The lowest energy per electron in the pair-hopping model on the square lattice of coupled ladders

Spin-½ electrons move on an infinite two-dimensional lattice with sites A and B in each cell. Each cell's bonds, with the far end's cell offset in brackets, are of three types:
  α (in ladders): A–B, with t = 1, W = 0.5
  β (in ladders): A–A(0,1), B–B(0,1), with t = 1, W = 0.5
  γ (between ladders): B–A(1,0), with t = 0.5, W = 0.12
Each site has four bonds.

  H = Σ_bonds [−t T_ij − W P_ij] + Σ_sites U d_i,

with T_ij = Σ_σ (c†_iσ c_jσ + h.c.), n_i = n_i↑ + n_i↓, d_i = n_i↑ n_i↓ and P_ij = c†_i↑ c†_i↓ c_j↓ c_j↑ + h.c. Here U = −2. What is the least x = x_c for which H + xN ≥ 0 at every electron number N? Then −x_c is the infimum of the energy per electron.

Bounds are rounded outwards (lower ones down, upper ones up), and Lanczos's values of Δ up. Percentages come from the printed bounds.

A lower bound on x_c. A pair of energy Δ shows that x_c ≥ −Δ/2. At wave vector k the one-electron levels solve ε² + (4 cos k₂)ε + 0.75 − cos k₁ + 2 cos 2k₂ = 0. Apply c†_A↑ c†_A↓ + c†_B↑ c†_B↓, summed over the cells R with phase exp(ik·R) at k = (0, 0), to the empty lattice. Lanczos's recursion from this state has the diagonal elements −3.62, 0, 0, 0, 0 and squared couplings 13, 200/13, 3593/325, ≈12.852. Numbers marked ≈ are rounded from exact fractions, which the later steps use. Two vectors give Δ = −1.81 − √(3.2761 + 13) ≤ −5.8443, and further ones −6.6333, −6.8887 and −7.0039.
A larger basis has every configuration, up to translation, that H reaches in a few steps from a pair within one site. With 122 of them, the lowest Δ is about −7.084 at k = (0, 0), −5.785 at (0, π/2), −3.443 at (0, π), −4.607 at (2π/3, 2π/3), −6.603 at (π, 0), −5.248 at (π, π/2) and −2.872 at (π, π). At k = (0, 0) the proved bounds are:
steps | configurations | x_c is at least
1 | 10 | 2.9221
2 | 26 | 3.3191
3 | 50 | 3.4553
4 | 82 | 3.5135
6 | 170 | 3.5566
9 | 362 | 3.5723
12 | 626 | 3.5756
One electron at k = (0, 0) has energy at most −3.5000, so x_c ≥ 3.5, which is no better.

An upper bound. Spread the terms of one cell of H + xN over equivalent places in a cluster operator h, or in several (I, II, …). The whole is then a positive sum of symmetric copies of these, so if the empty state is lowest in each, it is an exact ground state. The table has the least x for which this was proved, with each type of term's total shared equally and with the shares optimized. In equal sharing, each of several clusters counts once for every symmetric copy that it has per cell. All sites are equivalent. Sites are named by position, so B10 is site B of cell (1,0).
row | sites | bonds | equal weights | optimized | excess over 3.5756 | seconds
(a) | A00 B00; A00 A01; B00 A10 | 1α; 1β; 1γ | 5.124 | 4.521 | 26% | <0.1
(b) | A00 B00 A01; B00 B01 A10 | 1α 1β; 1β 1γ | 5.167 | 4.256 | 19% | 0.1
(c) | A00 B00 B01 A10 | 1α 1β 1γ | 5.587 | 4.124 | 15% | <0.1
(d) | A00 B00 A01 B01 A10 | 2α 2β 1γ | 4.522 | 4.042 | 13% | 0.1
(e) | B00 A01 B01 B02 A11 | 1α 2β 1γ | 5.305 | 4.017 | 12% | 0.1
(f) | A00 B00 A01 B01 A10 A11 | 2α 3β 2γ | 4.269 | 3.986 | 11% | 0.4
(g) | A00 B00 A01 B01 B02 A11 | 2α 3β 1γ | 4.629 | 3.960 | 11% | 0.5
(h) | A00 B00 A01 B01 A02 B02 A11 | 3α 4β 1γ | 4.398 | 3.916 | 9.5% | 1
(i) | B01 A10 B10 A11 B11 A12 B12 A21 | 3α 4β 2γ | 4.832 | 3.879 | 8.5% | 4

Row (a), with sites numbered from 1 as listed, has bonds α 12 in I, β 12 in II and γ 12 in III. At x = 4.53, take
  h on I = −T_12 − 0.5 P_12 − 1.069(d_1 + d_2)/2 + 2.588(n_1 + n_2)/2.
  h on II = −2 T_12 − P_12 − 2.137(d_1 + d_2)/2 + 5.176(n_1 + n_2)/2.
  h on III = −0.5 T_12 − 0.12 P_12 − 0.794(d_1 + d_2)/2 + 1.296(n_1 + n_2)/2.
With 1, 2, … electrons the lowest levels are all positive: about 0.29, 0.005, 2.35, 4.11 on I; 0.59, 0.01, 4.70, 8.22 on II; 0.15, 0.005, 1.05, 1.80 on III. So x_c ≤ 4.53. The table's 4.521 has a separate certificate, not shown, with less rounded coefficients.

Row (b) has bonds α 12, β 13 in I and β 12, γ 13 in II. At x = 4.26, take
  h on I = −T_12 − 1.22 T_13 − 0.5 P_12 − 0.405 P_13 − 2.349 d_1 + 0.087 d_2 − 0.52 d_3 + 3.179 n_1 + 0.907 n_2 + 1.316 n_3.
  h on II = −0.78 T_12 − 0.5 T_13 − 0.595 P_12 − 0.12 P_13 − 1.161 d_1 − 0.117 d_2 + 0.06 d_3 + 1.834 n_1 + 0.903 n_2 + 0.381 n_3.
The levels are all positive: about 0.25, 0.003, 1.05, 1.96, 5.59, 8.02 on I; 0.12, 0.004, 0.54, 1.04, 3.40, 5.02 on II. So x_c ≤ 4.26. The table's 4.256 has a separate certificate.

Row (f) has bonds α 12 34, β 13 24 56, γ 25 46. At x = 3.99, take
  h = −(T_12 + T_34)/2 − 0.561 T_13 − 1.502 T_24 + 0.063 T_56 − 0.5(T_25 + T_46)/2 − 0.5(P_12 + P_34)/2 + 0.326 P_13 − 1.352 P_24 + 0.026 P_56 − 0.12(P_25 + P_46)/2 − 2.247(d_1 + d_3)/2 − 1.841(d_2 + d_4)/2 + 0.088(d_5 + d_6)/2 + 2.369(n_1 + n_3)/2 + 5.452(n_2 + n_4)/2 + 0.159(n_5 + n_6)/2.
The levels are all positive: about 0.001, 0.003, 0.006, 0.04, 0.26, 0.46, 1.52, 2.04, 3.28, 3.84, 8.54, 11.96. So x_c ≤ 3.99. The table's 3.986 has a separate certificate.

Row (g) has bonds α 12 34, β 13 24 45, γ 46. At x = 3.96, take
  h = −0.169 T_12 − 0.831 T_34 − 0.159 T_13 − 1.012 T_24 − 0.829 T_45 − 0.5 T_46 + 0.107 P_12 − 0.607 P_34 + 0.146 P_13 − 0.708 P_24 − 0.438 P_45 − 0.12 P_46 − 0.312 d_1 − 0.537 d_2 − 0.495 d_3 − 2.209 d_4 − 0.22 d_5 − 0.227 d_6 + 0.232 n_1 + 1.31 n_2 + 1.082 n_3 + 3.988 n_4 + 0.848 n_5 + 0.46 n_6.
The levels are all positive: about 0.09, 0.0004, 0.17, 0.16, 0.66, 0.98, 1.89, 2.52, 3.65, 4.35, 8.90, 11.84. So x_c ≤ 3.96.

Row (i) is best, and equal weights reach only 4.269. Result: 3.5756 ≤ x_c ≤ 3.879. So no larger complex can lie more than 0.3034 per electron below the best of the trial states. The upper bound comes from row (i), by a separate certificate that is not shown.